Ground-state conditions on ⟨X⟩ for the transverse-field Ising ferromagnet on the tetragonal lattice, J = (−1, −0.3), h = 3

Spins 1/2 with Pauli matrices X, Y, Z sit on the infinite tetragonal lattice (square layers in a simple stack). Its 3D cell has one site (A), and A(1,0,0) is A shifted by (1,0,0) cells. Each cell's three bonds form two symmetry classes:
class 1, J₁ = −1: A–A(1,0,0), A–A(0,1,0) (in a layer, making sheets)
class 2, J₂ = −0.3: A–A(0,0,1) (between layers, making chains)
H = Σ J ZᵢZⱼ − h Σ Xᵢ counts each bond once, with h = 3. Bound x, the mean of ⟨X⟩ over the sites, from both sides, for every periodic state that has the least energy per site, e.

Bounds and ranges are rounded outwards (lower ends down, upper ends up). Widths and percentages come from the printed numbers.

Let z₁, z₂ be the means of ⟨ZZ⟩ over each class and x that of ⟨X⟩ over the sites. Then e = −2z₁ − 0.3 z₂ − 3x. A ground state is stationary, ⟨[H, O]⟩ = 0 for any local O. It is also stable, ⟨P†[H, P]⟩ ≥ 0, as no local operator P can lower its energy (Bratteli–Kishimoto–Robinson). Both conditions are linear in the state, so they survive averaging over symmetries.

Call A site 0 and its neighbours A(1,0,0), A(−1,0,0), A(0,1,0), A(0,−1,0), A(0,0,1), A(0,0,−1) sites 1 to 6. Then
  [H, Z₀]/2i = 3Y₀
  [H, Y₀]/2i = −3Z₀ + X₀Z₁ + X₀Z₂ + X₀Z₃ + X₀Z₄ + 0.3 X₀Z₅ + 0.3 X₀Z₆
For P = aZ₀ + ibY₀, stability reads a²(3x) + 2ab(3) + b²(3x + 4z₁ + 0.6 z₂) ≥ 0 for all real a and b. So x > 0 and, since |⟨ZZ⟩| ≤ 1, the determinant gives 3x² + 4.6 x ≥ 3. That alone proves x ≥ 0.493.
Stationarity of Y₀Z₁, with equivalent strings merged, is
  x + 3⟨Y₀Y₁⟩ − 3z₁ + ⟨X₀Z₁Z₂⟩ + 2⟨X₀Z₁Z₃⟩ + 0.6 ⟨X₀Z₁Z₅⟩ = 0.

Any state bounds e from above. These repeat a unit along the given cell vectors, perhaps with commuting or disjoint gates on top, so that interval arithmetic can evaluate them on the infinite lattice.
optimized unit | repeated by | e ≤
one unentangled spin | (1,0,0) (0,1,0) (0,0,1) | −3.2782
one spin with 3 commuting gates exp(−iθSᶻSᶻ), one a bond, in local axes | (1,0,0) (0,1,0) (0,0,1) | −3.3045
one 15-site cluster | (2,0,−1) (1,0,2) (0,3,0) | −3.2970
one 15-site cluster joined by three 4-site and one 3-site gate | (2,0,−1) (1,0,2) (0,3,0) | −3.3051

The matrix ⟨P†Q⟩ over any list of operators is positive semidefinite in every state. A ground state averaged over symmetries keeps its energy, so entries can be equated under translations and 16 point operations, and many vanish or coincide by spin symmetries and time reversal. Optimizing over the remaining entries, or moments, is a semidefinite program, whose dual certificate is verified in interval arithmetic. The list is centred on A, with 1 included, and reach is the sum of an operator's sites' distances from the centre, in bonds. This positivity uses X, Y, Z to reach 2 (75); H's own bond strings to reach 1 (6); other Pauli strings on bonds to reach 1 (48); products of spins two steps apart to reach 2 (297). Stability uses X, Y, Z to reach 2 (75); bond strings to reach 1 (54). The equations come from those short products O of two listed operators whose commutator needs no new moment. Each row minimizes and maximizes x, and also e where no trial energy is assumed.
row | constraints | moments | equations | x | width, of the possible 2 | e | seconds for x
1 | positivity, and e at most the unentangled state's | 922 | 0 | 0.555 to 0.866 | 16% | ≥ −3.3234 | 4
2 | positivity, and e at most the best trial state's | 922 | 0 | 0.612 to 0.811 | 10% | ≥ −3.3234 | 4
3 | positivity and stationarity, with no trial state | 922 | 21 | −0.942 to 0.942 | 94% | −3.3228 to 3.3228 | 3
4 | row 3, and stability for P on one site | 922 | 21 | 0.644 to 0.942 | 15% | −3.3228 to −3.0099 | 4
5 | row 3, and stability for sums of one-site operators | 978 | 36 | 0.661 to 0.933 | 14% | −3.3220 to −3.1277 | 5
6 | row 5, with bond strings in those sums | 1234 | 96 | 0.687 to 0.931 | 12% | −3.3208 to −3.1793 | 8
7 | row 6 without stationarity | 1234 | 0 | 0.684 to 0.936 | 13% | −3.3226 to −3.1746 | 8
8 | row 6, and e at most the best trial state's | 1234 | 96 | 0.687 to 0.751 | 3.2% | ≥ −3.3208 | 7
9 | row 8 with longer lists | 3256 | 220 | 0.688 to 0.728 | 2.0% | ≥ −3.3155 | 56

Row 9 takes X, Y, Z to reach 3 (189); H's own bond strings to reach 5 (114) for positivity and X, Y, Z to reach 3 (189) for stability. The trial energy alone (row 2) leaves a window of 0.199, stability and stationarity alone (row 6) leave 0.244, and together (row 8) they leave 0.064. With no wavefunction at all, the conditions prove e ≤ −3.1793, which is weaker than even the unentangled state.

The rows' certificates aren't printed. Row 9 gives the best lower bound on e, and a trial state the best upper one. So −3.3155 ≤ e ≤ −3.3051, which is 0.0269 to 0.0373 below the unentangled state's −3.2782. Quantum Monte Carlo on 1000 sites at temperature 1/10 gives an uncertified −3.3058 ± 0.0009.
The result is 0.688 ≤ x ≤ 0.728, from row 9. The unentangled state has 0.652, which is ruled out, and the best trial state has 0.689. Row 8 also bounds other symmetry-averaged means:
mean | proved range
z₁ | 0.464 to 0.547
z₂ | 0.389 to 0.523
ZZ on A–A(1,1,0) (2 steps apart) | 0.420 to 0.521
ZZ on A–A(1,0,1) (2 steps apart) | 0.378 to 0.517
ZZ on A–A(1,1,1) (3 steps apart) | 0.372 to 0.520
ZZ on A–A(2,1,0) (3 steps apart) | 0.401 to 0.520

At other fields, row 6 needs no trial state to give:
h | x | e | width of e's range, relative to its lower end
1 | 0.218 to 0.737 | −2.4092 to −1.3160 | 45%
2 | 0.445 to 0.860 | −2.7431 to −2.2450 | 18%
4 | 0.913 to 0.963 | −4.1528 to −4.1357 | 0.41%
5 | 0.971 to 0.977 | −5.1116 to −5.1081 | 0.068%
7 | 0.988 to 0.989 | −7.0767 to −7.0761 | 0.0085%